Ising network of six spins with a uniform cavity mode

With Pauli matrices X, Y, Z, and no cut-off on the quanta, whose energy is the unit,
H = h + a†a + gV(a + a†), g = 0.4,
h = 0.5(X₁ + X₂ + X₃ + X₄ + X₅ + X₆) + 0.25(Z₁Z₂ + Z₁Z₆ + Z₂Z₃ + Z₂Z₆ + Z₃Z₄ + Z₃Z₅ + Z₄Z₅ + Z₅Z₆),
V = Z₁ + Z₂ + Z₃ + Z₄ + Z₅ + Z₆.
Enclose the lowest energy E.

Bounds are rounded outwards (lower ones down, upper ones up). Gaps come from the printed numbers.

h has the lowest level −3.216. With |A|² = A†A, dropping |a + gV|² leaves h − 0.16V² ≥ −4.656, where
V² = 6 + 2(Z₁Z₂ + Z₁Z₃ + Z₁Z₄ + Z₁Z₅ + Z₁Z₆ + Z₂Z₃ + Z₂Z₄ + Z₂Z₅ + Z₂Z₆ + Z₃Z₄ + Z₃Z₅ + Z₃Z₆ + Z₄Z₅ + Z₄Z₆ + Z₅Z₆).
The bound ignores the commutators
C = [h, V] = −i(Y₁ + Y₂ + Y₃ + Y₄ + Y₅ + Y₆),
D = [V, C] = −2(X₁ + X₂ + X₃ + X₄ + X₅ + X₆),
C†C = 6 + 2(Y₁Y₂ + Y₁Y₃ + Y₁Y₄ + Y₁Y₅ + Y₁Y₆ + Y₂Y₃ + Y₂Y₄ + Y₂Y₅ + Y₂Y₆ + Y₃Y₄ + Y₃Y₅ + Y₃Y₆ + Y₄Y₅ + Y₄Y₆ + Y₅Y₆).

Eigenstates have ⟨[H, Va]⟩ = ⟨(C − V)a − gV²⟩ = 0. Adding cg times this and its adjoint turns the square into |a + g(1 − c)V − gcC|², and leaves h − g²[(1 + c²)V² − c(1 − c)D + c²C†C]. Its lowest level, a lower bound on E for any c, is at least −4.624 at c = 0.03, −4.609 at 0.05, −4.594 at 0.1, −4.613 at 0.15 and −4.668 at 0.2 (near the best of eleven values tried, 20 ms in all). For c = 0.1 the operator is
h − 0.1616V² + 0.0144D − 0.0016C†C = −0.9792 + 0.4712(X₁ + X₂ + X₃ + X₄ + X₅ + X₆) − 0.0032(Y₁Y₂ + Y₁Y₃ + Y₁Y₄ + Y₁Y₅ + Y₁Y₆ + Y₂Y₃ + Y₂Y₄ + Y₂Y₅ + Y₂Y₆ + Y₃Y₄ + Y₃Y₅ + Y₃Y₆ + Y₄Y₅ + Y₄Y₆ + Y₅Y₆) − 0.0732(Z₁Z₂ + Z₁Z₆ + Z₂Z₃ + Z₂Z₆ + Z₃Z₄ + Z₃Z₅ + Z₄Z₅ + Z₅Z₆) − 0.3232(Z₁Z₃ + Z₁Z₄ + Z₁Z₅ + Z₂Z₄ + Z₂Z₅ + Z₃Z₆ + Z₄Z₆).

The adiabatic bound works with the coordinate q = (a + a†)/2 instead. The zero-point energy of an oscillator of frequency κ gives a†a ≥ (1 − κ²)q² − (1 − κ)/2, and what is left can be minimized at each q. The lowest level of h + 0.8qV is concave in q, so it lies above its chords, and its slope is at most 4.8 in size. At q = 0, ±0.4, …, ±2.8 it is at least −3.216, −3.453, −4.144, −5.254, −6.695, −8.339, −10.092, −11.904. With κ = 0.05 the worst piece is 0.426 − 4.3825q + 0.9975q² − 0.475, at q ≈ 2.197, so E ≥ −4.863. A finer and wider grid gives −4.853 at κ = 0.05, and a coherent state at q = 2.2 gives E ≤ −4.365.

Ritz gives −3.452 with 1 quantum, −3.588 with 2, −3.863 with 4, −4.304 with 8 and −4.42235 with 16. From below, E ≥ x if every 64×64 pivot Fₙ = h + n − x − (n + 1)g²VFₙ₊₁⁻¹V is positive, where a completed square shows Fₙ ≥ n/2 for large n. With that and Ritz at 34 quanta, E is in [−4.4225508, −4.4225507] (0.2 s). Relative to the shift from h's level (≈ 1.21) the gaps are 19% (square), 14% (commutator) and 36% (adiabatic).

uncertified means | h | V² | D | C†C
lowest level at c = 0 | −0.77 | 24.31 | 7.76 | 2.59
at c = 0.1 | −0.46 | 26.20 | 7.07 | 3.03
Ritz state, with ⟨a†a⟩ ≈ 4.5 | 0.21 | 29.50 | 5.35 | 6.25

As g varies, with the lower bounds on the left:
g | square | commutator (c) | adiabatic (κ) | E | coherent state
0.1 | −3.253 | −3.240 (0.25) | −3.241 (0.95) | [−3.231, −3.230] | −3.215
0.2 | −3.376 | −3.320 (0.25) | −3.327 (0.8) | [−3.280, −3.279] | −3.215
0.3 | −3.655 | −3.528 (0.25) | −3.513 (0.45) | [−3.403, −3.402] | −3.215
0.4 | −4.656 | −4.594 (0.1) | −4.853 (0.05) | [−4.423, −4.422] | −4.365
0.6 | −11.217 | −11.209 (0.02) | −11.666 (0) | [−11.171, −11.170] | −11.161
0.8 | −21.171 | −21.168 (0.01) | −21.647 (0) | [−21.149, −21.148] | −21.145